O(3) quantum rotors on the kagome lattice

Each site of the infinite kagome lattice (corner-sharing triangles) has a unit vector n with 3 components, whose squared angular momentum L² has levels l(l + 1). A site has 4 neighbours.
H = ½ Σ L_i² − (2/3) Σ_⟨ij⟩ n_i·n_j.
Bound the ground-state energy per site, e.

Bounds are rounded outwards (lower ones down, upper ones up). Gaps come from the printed bounds.

Write the coupling as −(4/3)n·γn, where the matrix γ has 1/4 on bonds. Then −1 ≤ γ ≤ 1, and dropping L² gives e ≥ −4/3. Next give each bond the share |γ_ij| of its ends' kinetic energy. Its ground state is rotation invariant, and there it is |γ_ij| times the pendulum L² − (8/3) cos θ, with cos θ = n_i·n_j, which is tridiagonal on the zonal harmonics C_l, since cos θ C_l = ((l + 1)C_(l+1) + l C_(l−1))/(2l + 1). Its off-diagonal entries are negative, so putting any positive numbers in place of the C_l bounds it by the least ratio of a row's value to its C_l. Successive ratios C_l/C_(l−1) = 0.339, 0.158, 0.0893, 0.0611, 1, 1, … give at least −0.9044. The shares add up to ½ per site, so e ≥ −0.453.

Completing a square gives L_i² ≥ div F_i − F_i² for any tangent field F_i. For a matrix B = b(γ), let F_i be the part of (Bn)_i tangent to the sphere, and s = n_i·(Bn)_i. Then L_i² ≥ 2(B_ii − s) + s² − (Bn)_i², and s² − 2s ≥ −1. What is left of H is a quadratic form in unit vectors, which its extreme eigenvalue bounds, so
e ≥ tr b − 1/2 − ½ max(b² + (8/3)γ),
with the trace taken per site and the maximum over −1 ≤ γ ≤ 1. Closed walks give tr γ² = 4/4² = 1/4, tr γ³ = 4/4³ = 1/16, tr γ⁴ = 28/4⁴, tr γ⁵ = 60/4⁵ and tr γ⁶ = 264/4⁶, while tr γ = 0.
b = 1.513 − 0.881γ has tr b = 1.513 and b² + (8/3)γ = 2.289169 + (1141/1500000)γ + 0.776161γ² ≤ 3.0661, so e ≥ −0.521.
b = 1.656 − 0.912γ − 0.391γ² has tr b = 1.55825 and b² + (8/3)γ = 2.742336 − (16588/46875)γ − 0.463248γ² + 0.713184γ³ + 0.152881γ⁴ ≤ 2.7914, so e ≥ −0.338.
b = 1.659 − 0.826γ − 0.346γ² − 0.189γ³ has tr b ≈ 1.56069 and b² + (8/3)γ = 2.752281 − (55501/750000)γ − 0.465752γ² − 0.05551γ³ + 0.431944γ⁴ + 0.130788γ⁵ + 0.035721γ⁶ ≤ 2.7555, so e ≥ −0.318.
The spherical model's b = √(8/3 − (8/3)γ) has tr b ≥ 1.5569 by Gauss quadrature, so e ≥ −0.277, which is the spin-wave energy less 1/2.

From above, independent rotors with |ψ|² = exp(κ cos θ) have ⟨cos θ⟩ = m(κ) = coth κ − 1/κ and energy ¼κm − (4/3)m². At κ = 2.3, m = 0.5855 and e ≤ −0.120. Let |ψ|² be the distribution of the directions of Gaussian vectors, each component with covariance R = (8/3 + 0.041 − (8/3)γ)^(−1/2). Their correlation ρ ≥ 0.2382 across bonds gives ⟨n_i·n_j⟩ = (8/(3π))ρ ₂F₁(½, ½; 5/2; ρ²) ≥ 0.2033. The kinetic energy is ⅛ of the Fisher information under rotations, which forgetting the lengths can't raise. So it is at most ¾(R_ii (R⁻¹)_ii − 1) ≤ 0.1455, and e ≤ 0.1455 − 4/3 × 0.2033 ≤ −0.125.

The table collects the lower bounds, by the degree of b. Gaps to −0.125 are relative to the best trial state's |e|, 0.125.
method | e ≥ | gap | seconds
single bonds | −0.453 | 262% | –
degree 1 | −0.521 | 317% | 0.005
degree 2 | −0.338 | 170% | 0.007
degree 3 | −0.318 | 154% | 0.008
degree 5 | −0.289 | 131% | 0.03
degree 8 | −0.280 | 124% | 0.08
square root | −0.277 | 122% | 0.08
So −0.277 ≤ e ≤ −0.125. Second-order perturbation theory gives −(2 × 4/9)/6 ≈ −0.148, which isn't excluded. Spin waves give −4/3 + 1.557 ≈ 0.22, above a trial state.

With N components, the coupling scaled as N(N − 1), and the better lower bound's gap relative to the size of the upper bound:
N | factor | e ≥ (bonds) | e ≥ (square root) | e ≤ | state | gap
2 | 1/3 | −0.157 | −0.120 | −0.046 | product | 161%
5 | 10/3 | −1.464 | −0.760 | −0.479 | Gaussian | 59%
9 | 12 | −5.16 | −2.43 | −1.88 | Gaussian | 29%
16 | 40 | −16.97 | −7.61 | −6.61 | Gaussian | 15%
32 | 496/3 | −69.60 | −30.26 | −28.22 | Gaussian | 7.2%